Eight bosons in a tilted double well with repulsion: bounds from sums of squares

Eight bosons share two modes, with hopping 0.015, energy offset 4 and on-site interaction U = 1. S_z is half the population difference, and a constant is dropped. On the 9 states of S = 4, with [S_x, S_y] = iS_z,
H = S_z² − 0.03 S_x + 4 S_z.
Bound the lowest eigenvalue E.

Bounds are rounded outwards (lower ones down, upper ones up). Gaps and percentages come from the printed numbers, unless stated otherwise.

A coherent state along the unit vector n has ⟨S_x²⟩ = 14 n_x² + 2, so ⟨H⟩ = 14 n_z² − 0.12 n_x + 16 n_z + 2. At n = (√0.6751, 0, −0.57), E ≤ −2.66. At the unrounded minimum the curvatures of ⟨H⟩/S are 0.03647 and 4.774, so harmonic fluctuations would lower its −2.670 by (√4.774 − √0.03647)²/4, to −3.664 (uncertified). With m the projection on the unrounded best n, the states m = 3 and 2 lie 2.41 and 4.78 above m = 4, and |⟨4|H|2⟩| ≈ 1.79. Mixing m ≥ 2 gives E ≤ −3.381 and m ≥ 0 gives E ≤ −3.566.

Berezin–Lieb. H is an integral over coherent-state projectors, which resolve the identity, of a function found by S_x → 5 n_x and S_x² → 5·5.5 n_x² − 2.5. So E is at least that function's minimum on the sphere. The function is 27.5 n_z² − 0.15 n_x + 20 n_z − 2.5. Adding 0.0825 (n² − 1) and completing squares, E ≥ −2.5 − 0.0825 − 0.075²/0.0825 − 10²/27.5825 ≥ −6.28.

Real squares. Adding 0.004 times the Casimir S_x² + S_y² + S_z² = 20 gives H + 0.08 = 0.004 S_x² + 0.004 S_y² + 1.004 S_z² − 0.03 S_x + 4 S_z. Completing each square, E ≥ −0.08 − 0.015²/0.004 − 2²/1.004 ≥ −4.13. Equality would need the sharp values S_x = 3.75, S_y = 0 and S_z ≈ −1.99, against ΔS_y ΔS_z ≥ |⟨S_x⟩|/2 = 1.875.

Complex squares are positive too, and bring in the commutators:
A = 0.0008 S_x − 0.001, A†A = 0.00000064 S_x² − 0.0000016 S_x + 0.000001,
B = 1.0008 S_z − 0.028 iS_y + 2, B†B = 0.000784 S_y² + 1.00160064 S_z² − 0.0280224 S_x + 4.0032 S_z + 4.
With 0.0008 times the Casimir,
H + 0.016 = 0.0008 S_x² + 0.0008 S_y² + 1.0008 S_z² − 0.03 S_x + 4 S_z = A†A/0.0008 + B†B/1.0008 + r S_y² − 0.001²/0.0008 − 2²/1.0008,
where r = 0.0008 − 0.028²/1.0008 ≈ 1.7×10⁻⁵ > 0. So E ≥ −0.016 − 0.001²/0.0008 − 2²/1.0008 ≥ −4.0141.

Diagonalization gives E ≤ −4.00715, which is about 1.34 below the best coherent state's −2.670. Gaps are shares of that 1.34. The ground state's unrounded moments give ⟨A†A/0.0008⟩ ≈ 0.0067, ⟨B†B/1.0008⟩ ≈ 3.2×10⁻⁵ and ⟨r S_y²⟩ ≈ 0.00013. The harmonic estimate is too high by 26%. The best sums of squares of polynomials of degree d in the spin give these bounds, beside the (uncertified) moments of their dual solutions. Each row has its own certificate, which isn't printed, so d = 1 can beat the rounded squares above.
d | operators | E ≥ | gap | ⟨S_x²⟩ | ⟨S_y²⟩ | ⟨S_z²⟩ | ⟨S_x⟩ | ⟨S_z⟩ | time
1 | 4 | −4.01363 | 0.48% | 0.82 | 15.18 | 4.01 | 0.87 | −2.00 | 20 ms
2 | 9 | −4.00717 | 0.0015% | 8.03 | 7.97 | 4.00 | 0.48 | −2.00 | 80 ms
exact | – | −4.00716 | – | 8.04 | 7.96 | 4.00 | 0.47 | −2.00 | –

For other spins, with the linear terms multiplied by S/4, the energy, that scale and each method's gap are below. The row S = 4 uses the figures above, and the others unrounded ones.
S | E ≤ | scale | Berezin–Lieb | real squares | d = 1 | d = 2
2 | −1.00 | 0.645 | 217% | 5.1% | 0.085% | ≤0.01%
4 | −4.00 | 1.34 | 170% | 9.2% | 0.48% | 0.0015%
8 | −16.09 | 2.62 | 155% | 14% | 1.8% | 0.059%
16 | −64.87 | 5.16 | 148% | 17% | 2.0% | 0.17%